Quantum bond vibrations in the anion of pentadienyl, C₅H₇⁻

In a Su–Schrieffer–Heeger model without Coulomb terms, 6 π electrons in all, each of spin ½, move on 5 carbon atoms, bonded along 1–2–3–4–5. The one-electron matrix h has −t on each of the 4 bonds, and each t is the coordinate of its own untruncated oscillator, with the potential (t − 1)²/κ and the quantum ω. In units of an unstrained bond's hopping, κ = 0.8 and ω = 0.2. Enclose the ground energy E, counted from the free oscillators' zero-point energy.

Bounds are rounded outwards (lower ones down, upper ones up), and both terms of a bond's energy are rounded so as to lower it. The tables' gaps come from the printed numbers.

At t = 1, det(x + h) = x(x − 1)(x + 1)(x² − 3). The occupied Hückel levels are −1.732, −1.000, 0, which give −5.464. A Lewis structure that doubles 2–3, 4–5, at t = 1.8, gives E ≤ −2·2.8 = −5.6.

At any geometry the electrons' energy is at least −tr|X| + μ, with X = h − μ, and tr|X| ≤ tr(A + XA⁻¹X)/2 for every matrix A > 0. That is quadratic in the t's, so H lies above a set of softened harmonic oscillators. For μ = 0 and a diagonal A, each atom adds −A/2. A bond gains −ct², with c the mean of 1/A on its two atoms, and its ground energy is −c/(1 − κc) + (ω/2)(√(1 − κc) − 1).
A = 2.1, as in McClelland's bound, gives E ≥ −5·1.05 − 4(0.7693 + 0.0214) = −8.4128. Better, take A = 1.7 on the two atoms with one bond and 2.3 on the three atoms with two bonds:
two bonds of type 1–2: c = 200/391, 1 − κc = 231/391, energy −0.8659 − 0.0232
two bonds of type 2–2: c = 10/23, 1 − κc = 15/23, energy −0.6667 − 0.0193
So E ≥ −(2·1.7 + 3·2.3)/2 − 2·0.8891 − 2·0.686 = −8.3002.

From above, relaxing the bonds to t = 1 + κp, with p the bond order, moves the levels to −2.62, −1.65, 0, at an elastic cost of 1.545. From the unrounded levels, that determinant gives E ≤ −7.001, and mixing in states with one phonon and one electron–hole pair gives E ≤ −7.032 (20 ms). The unrounded levels' HOMO–LUMO gap goes from 1.000 to 1.652. The tables give upper minus lower bound relative to the upper bound's gain over Hückel, here 1.568. The choice A = |X|, with μ at the Fermi level, makes the inequality exact at one geometry. At the relaxed one its diagonal is 1.60, 2.14, 1.91, 2.14, 1.60. The first two rows are worked above, and each later bound is a separate certificate with a full matrix A.
A | E ≥ | gap
a number | −8.4128 | 88%
by number of bonds | −8.3002 | 81%
|X| with every t ≈ 1.55 | −7.210 | 11%
|X| at the relaxed geometry | −7.141 | 7.0%
optimized (40 ms) | −7.137 | 6.7%

At the relaxed geometry the comparison potential touches the true one and is convex, so for classical nuclei that geometry is the global minimum (to 10⁻⁶ in energy). The optimized A leaves frequencies of 0.57, 0.61, 0.72, 0.78 times ω. Against the determinant it loses 0.136, 2.4% of that in the potential's minimum and 97.6% in zero-point energy, while the phonon admixture gains 0.031. Uncertified:
bonds | Hückel p | relaxed t | mean t in the lower bound
1–2, 4–5 | 0.79 | 1.65 | 1.64
2–3, 3–4 | 0.58 | 1.44 | 1.43

one change | range of relaxed t | E ≥, relaxed A | E ≥, optimized A | E ≤ | gap
ω = 0.03 | as above | −7.023 | −7.023 | −7.006 | 1.1%
ω = 0.3 | as above | −7.210 | −7.202 | −7.045 | 9.9%
ω = 0.5 | as above | −7.349 | −7.328 | −7.069 | 16%
ω = 1 | as above | −7.695 | −7.625 | −7.114 | 31%
κ = 0.1 | 1.06 to 1.08 | −5.677 | −5.677 | −5.660 | 8.7%
κ = 0.2 | 1.11 to 1.16 | −5.889 | −5.888 | −5.857 | 7.9%
κ = 0.3 | 1.17 to 1.24 | −6.099 | −6.098 | −6.053 | 7.6%
κ = 1.2 | 1.64 to 1.99 | −7.970 | −7.962 | −7.815 | 6.3%
κ = 1.5 | 1.79 to 2.25 | −8.601 | −8.580 | −8.402 | 6.1%